Entropy of a five-state model with exclusions on the square lattice

Each site of the infinite square lattice is in one of the states a, b, c, d, e. Nearest neighbours may not form the pairs ad, ae, bc, be, cc, cd or dd, in either order. All allowed configurations have weight 1. Bound κ = lim Z^(1/N), where Z sums these weights on a rectangle of N sites with free boundaries. The entropy per site is ln κ.

Bounds are rounded outwards (lower ones down, upper ones up), and the gaps between them come from the printed numbers.

Let λₙ and μₙ be the growth factors of Z per row on an open strip and on a cylinder, with rows of n sites. Building Z column by column instead uses a matrix S that is symmetric, because the weights are mirror symmetric. Rayleigh's principle for S, with half of a strip as trial vector, gives κ^(n−m) ≥ λₙ/λₘ for odd m < n, and tr Sⁿ gives κⁿ ≤ μₙ for even n (Calkin–Wilf).

Each growth factor is the top eigenvalue of a transfer matrix T. Rows equivalent under spatial symmetry or exchanging a with b and c with d form one class, as do those joined by a slash, which continue alike. Entry (i, j) sums the weights of all rows of class j that can follow one of class i. Rows that are forbidden, or that nothing can follow, are left out.

Strip of 1, on a, c, e: T = [2 1 0; 1 0 1; 0 2 1] has the characteristic factor x³ − 3x² − x + 5, so λ₁ ≈ 2.6751.
Strip of 2, on aa/ab, ac, ce, ee: T = [4 2 0 0; 2 1 1 0; 0 1 2 1; 0 0 4 1] has the characteristic factor x⁴ − 8x³ + 12x² + 15x − 4, so λ₂ ≈ 5.1015. Closing it changes nothing, so μ₂ = λ₂.
Strip of 3, on aaa/aba, aab, aac, abd, aca, ace, cac, cec, ced, cee, ece, eee: T = [4 4 2 2 1 0 1 0 0 0 0 0; 4 4 2 2 1 0 0 0 0 0 0 0; 2 2 1 0 1 1 0 0 0 0 0 0; 2 2 0 1 1 1 0 0 0 0 0 0; 2 2 2 2 0 0 1 1 0 0 0 0; 0 0 1 1 0 0 1 1 1 1 0 0; 2 0 0 0 1 2 0 0 0 0 1 0; 0 0 0 0 1 2 0 0 0 0 2 1; 0 0 0 0 0 2 0 0 0 0 2 1; 0 0 0 0 0 1 0 0 0 2 2 1; 0 0 0 0 0 0 1 2 2 4 0 1; 0 0 0 0 0 0 0 2 2 4 2 1] maps (179, 174, 86, 86, 105, 24, 49, 18, 8, 7, 13, 11) to (1910, 1861, 921, 921, 1117, 254, 524, 190, 85, 75, 140, 117), so 190/18 ≤ λ₃ ≤ 140/13. Numerically, λ₃ ≈ 10.684.
Cylinder of 3, on aaa/aab, aac, cee, eee: T = [8 3 0 0; 4 2 0 0; 0 0 4 1; 0 0 6 1] has the characteristic factor x² − 10x + 4, so μ₃ = 5 + √21 ≈ 9.5826.
Cylinder of 4, on aaaa/abab, aaab, aaac, aabb, abac, acac, acec, cece, cede, ceee, eeee: T = [4 8 4 4 4 2 0 0 0 0 0; 4 8 4 4 4 1 0 0 0 0 0; 2 4 3 2 2 1 1 0 0 0 0; 4 8 4 4 4 0 0 0 0 0 0; 2 4 2 2 3 1 1 0 0 0 0; 2 2 2 0 2 1 2 1 0 0 0; 0 0 1 0 1 1 2 1 1 1 0; 0 0 0 0 0 1 2 2 2 4 1; 0 0 0 0 0 0 2 2 2 4 1; 0 0 0 0 0 0 1 2 2 6 1; 0 0 0 0 0 0 0 4 4 8 1], so μ₄ ≈ 20.626.

Each eigenvalue lies between a Rayleigh quotient and the largest ratio (Tv)ᵢ/vᵢ of a positive vector (Collatz–Wielandt), and what follows uses those enclosures unrounded, or the exact values. The table takes the best m, and gives the least gap so far in ln κ over the entropy, Δ ≈ 0.754 per site. The time at n = 5 includes finding μ₅.
n | m | κ ≥ | κ ≤ | gap/Δ | time
2 | 1 | 1.9070 | 2.2587 | 22% | <0.01 s
3 | 1 | 1.9984 | – | 16% | <0.01 s
4 | 3 | 2.1224 | 2.1312 | 0.55% | 0.01 s
5 | 3 | 2.1238 | – | 0.46% | 0.06 s
6 | 5 | 2.12542 | 2.12587 | 0.028% | 0.5 s
7 | 5 | 2.12544 | – | 0.027% | 0.4 s
8 | 7 | 2.125469 | 2.125506 | 0.0023% | 14 s

Parity matters here: μ₃^(1/3) = 2.1240 is below κ.

Altogether 0.753992 ≤ ln κ ≤ 0.754010.